The transverse-field Ising model on a pair of 4-rings joined by one bond, at Γ = 1

With Pauli matrices on 8 sites, H = C − Γ Σ Xᵢ and C = Σ J ZᵢZⱼ over 9 bonds:
J = 1 on 1–2, 1–4, 1–5, 2–3, 3–4, 5–6, 5–8, 6–7, 7–8
Bound the lowest energy E₀.

Bounds are rounded outwards (lower ones down, upper ones up), and the values g(b) are rounded down before they are summed. Errors come from the printed bounds.

C is least, −9, in 2 configurations, such as {2,4,5,7} down. So −9 − 8×1 = −17 ≤ E₀ ≤ −9. Give each site half of its bonds' energy, of size at most ½Σ|J|. Xᵢ anticommutes with that, so E₀ ≥ −6×√(1² + 1²) − 2×√(1² + 1.5²) ≥ −12.091.

No off-diagonal element is positive, so E₀ ≥ min Hψ/ψ over configurations, for any ψ > 0 (Barta). Take ψ = r^(C/2) with r = 0.655. If flipping site i raises C by 2bᵢ, then Hψ/ψ = Σ g(bᵢ) with g(b) = −b/2 − 0.655ᵇ, which is at least −1.782 at b = 3, −1.43 at 2, −1.155 at 1, −1 at 0, −1.027 at −1, −1.331 at −2, −2.059 at −3. The worst configuration at each value of C:
C | configurations | down spins of the worst | Hψ/ψ
−9 | 2 | {2,4,5,7} | 2g(3) + 6g(2) ≥ −12.144
−7 | 2 | {1,3,5,7} | 6g(2) + 2g(1) ≥ −10.89
−5 | 24 | {2,4,5} | 2g(3) + 3g(2) + 2g(0) + g(−2) ≥ −11.185
−3 | 24 | {2,4,7} | 4g(2) + g(1) + 2g(0) + g(−3) ≥ −10.934
−1 | 76 | {1,3} | g(3) + 3g(2) + g(−1) + 3g(−2) ≥ −11.092
1 | 76 | {2,4} | 3g(2) + g(1) + 3g(−2) + g(−3) ≥ −11.497
3 | 24 | {1} | g(3) + 2g(0) + g(−1) + 4g(−2) ≥ −10.133
5 | 24 | {3} | g(2) + 2g(0) + 3g(−2) + 2g(−3) ≥ −11.541
7 | 2 | {1,2,3,4} | 2g(−1) + 6g(−2) ≥ −10.04
9 | 2 | {} | 6g(−2) + 2g(−3) ≥ −12.104
So Barta's bound is E₀ ≥ −12.144.

The eigenvector certifies −10.96802 ≤ E₀ ≤ −10.96801. It has mean X ≈ 0.54, and weight ≈ 0.54 on the 2 minima of C. Optimized Barta and Rayleigh bounds, with sizes counted after symmetry, and errors from that upper end relative to the 1.96801 that it gains below −9:
  log ψ ∝ C (1 parameter): −12.133 (59%) and −10.703 (13%)
  a weight per bond (3 parameters): −12.050 (55%) and −10.714 (13%)
  + ZᵢZⱼ at distance 2 (6 parameters): −11.246 (14%) and −10.896 (3.7%)
  + all ZᵢZⱼ (10 parameters): −11.158 (9.7%) and −10.941 (1.4%)
  + any function of each bᵢ (11 parameters): −11.102 (6.8%) and −10.950 (0.92%)
Minimizing ⟨H⟩ subject only to ⟨O†O⟩ ≥ 0 needs no enumeration. It gives −11.254 (15%; 33 moments) with O spanned by 1 and single Paulis, −11.254 (15%; 50 moments) with bond ZZ too and −11.008 (2.0%; 186 moments) with all bond strings.

The two simple lower bounds at other fields, each retuned:
Γ | anticommutation ≥ | r | Barta ≥ | E₀ ≤
0.25 | −9.23 | 0.391 | −9.26 | −9.11
3 | −25.69 | 0.85 | −25.69 | −24.78
10 | −80.53 | 0.9513 | −80.54 | −80.22